Eight particles with a linear potential in two dimensions: the lowest level of each permutation symmetry

Eight particles of equal mass move in the two-dimensional continuum at zero total momentum, with H = Σpᵢ²/2m + Σv(rᵢⱼ) over 28 pairs and v(r) = r. Units are ħ = m = 1. Functions of their positions are sorted by Young diagrams, from the symmetric [8] to the antisymmetric [1,1,1,1,1,1,1,1]. Bound the bottom E of the spectrum for each diagram with at most four rows. Which orderings follow?

Bounds and ranges are rounded outwards (lower ends down, upper ends up). Gaps come from the printed numbers.

Pairs. At zero total momentum H is the sum over pairs of ap² + v with a = 2/8 (Hall–Post), so an even pair is above that operator's lowest even level, and an odd pair above its lowest odd one. These are at least 1.094 and 1.809. On average, even pairs outnumber odd ones by the diagram's content, Σ(column − row).
Stars. H is also half the sum, over each choice of a central particle, of the others moving independently around it in ap² + v with a = 1/7 (Lévy-Leblond). They must fill its levels as if each column of the diagram were one kind of fermion. Let Fₙ be the sum of the lowest n states; labels such as 1p count the levels within a partial wave. A column of length n then contributes [(8 − n)Fₙ + nFₙ₋₁]/2. The lowest states are at or above 0.908 (1s), 1.501 (1p ×2) and 1.918 (2s).
diagram | content | even, odd pairs | pairs: E ≥
[8] | 28 | 28, 0 | 30.63
[7,1] | 20 | 24, 4 | 33.49
[6,2] | 14 | 21, 7 | 35.63
[6,1,1] | 12 | 20, 8 | 36.35
[5,3] | 10 | 19, 9 | 37.06
[5,2,1] | 7 | 17.5, 10.5 | 38.13
[5,1,1,1] | 4 | 16, 12 | 39.21
[4,4] | 8 | 18, 10 | 37.78
[4,3,1] | 4 | 16, 12 | 39.21
[4,2,2] | 2 | 15, 13 | 39.92
[4,2,1,1] | 0 | 14, 14 | 40.64
[3,3,2] | 0 | 14, 14 | 40.64
[3,3,1,1] | −2 | 13, 15 | 41.35
[3,2,2,1] | −4 | 12, 16 | 42.07
[2,2,2,2] | −8 | 10, 18 | 43.50
Stars beat pairs for none of these; for [2,2,2,2] they give 4 F₄ + 4 F₃ ≥ 38.95.

Upper bounds come from one determinant for each column, a product that has exactly that symmetry because the columns fill nested sets of oscillator orbitals, the lowest being exp(−r²/2s), filled in the order x, y, xx, xy, …. With Q quanta, their internal kinetic energy is (Q + 7)/2s, and their potential energy is a sum of Talmi integrals Iₖ, the means of v in the densities r²ᵏ exp(−r²/2s). As v is concave in r², any tangent α + λr² lies above it, and that solvable problem bounds E from the same side (envelope theory). The gap to the best lower bound is relative to the trial state's kinetic energy.
diagram | Q | ⟨V⟩ | s | E ≤ | envelope: E ≤ | gap
[8] | 0 | 28I₀ | 0.341 | 30.76 | 33.34 | 1.3%
[7,1] | 1 | 24I₀ + 4I₁ | 0.356 | 33.67 | 36.44 | 1.6%
[6,2] | 2 | (83/4)I₀ + (13/2)I₁ + (3/4)I₂ | 0.37 | 36.49 | 39.42 | 7.1%
[6,1,1] | 2 | 20I₀ + 8I₁ | 0.369 | 36.56 | 39.42 | 1.7%
[5,3] | 3 | (73/4)I₀ + (15/2)I₁ + (9/4)I₂ | 0.383 | 39.21 | 42.29 | 16%
[5,2,1] | 3 | 17I₀ + 10I₁ + I₂ | 0.381 | 39.33 | 42.29 | 9.1%
[5,1,1,1] | 4 | (31/2)I₀ + (45/4)I₁ − I₂ + (9/4)I₃ | 0.394 | 41.83 | 45.06 | 19%
[4,4] | 4 | (33/2)I₀ + 7I₁ + (9/2)I₂ | 0.394 | 41.84 | 45.06 | 29%
[4,3,1] | 4 | (59/4)I₀ + (21/2)I₁ + (11/4)I₂ | 0.393 | 42.01 | 45.06 | 20%
[4,2,2] | 4 | 14I₀ + 12I₁ + 2I₂ | 0.392 | 42.09 | 45.06 | 15%
[4,2,1,1] | 5 | (209/16)I₀ + (209/16)I₁ − (21/16)I₂ + (51/16)I₃ | 0.405 | 44.47 | 47.75 | 26%
[3,3,2] | 5 | 12I₀ + 12I₁ + 4I₂ | 0.402 | 44.73 | 47.75 | 27%
[3,3,1,1] | 6 | (91/8)I₀ + (107/8)I₁ − (7/8)I₂ + (33/8)I₃ | 0.415 | 47.01 | 50.37 | 36%
[3,2,2,1] | 6 | (83/8)I₀ + (117/8)I₁ − (3/8)I₂ + (27/8)I₃ | 0.414 | 47.15 | 50.37 | 32%
[2,2,2,2] | 8 | (489/64)I₀ + (255/16)I₁ − (37/32)I₂ + (63/16)I₃ + (105/64)I₄ | 0.433 | 51.99 | 55.41 | 49%

What follows. The bounds order 68 of the 105 pairs of diagrams, through chains of these steps: [8] is below [7,1]; [7,1] is below [6,2] and [6,1,1]; [6,2] and [6,1,1] are below [5,3], [5,2,1], [5,1,1,1], [4,4] and [4,3,1]; [5,3] and [5,2,1] are below [4,2,2], [4,2,1,1], [3,3,2], [3,3,1,1] and [3,2,2,1]; [5,1,1,1], [4,4] and [4,3,1] are below [3,2,2,1] and [2,2,2,2]; [4,2,2] is below [2,2,2,2]. Among them are [6,1,1] < [5,3] and [6,1,1] < [4,4], where neither diagram comes from the other by moving boxes downwards. The step from [8] to [7,1] costs between 2.73 and 3.04.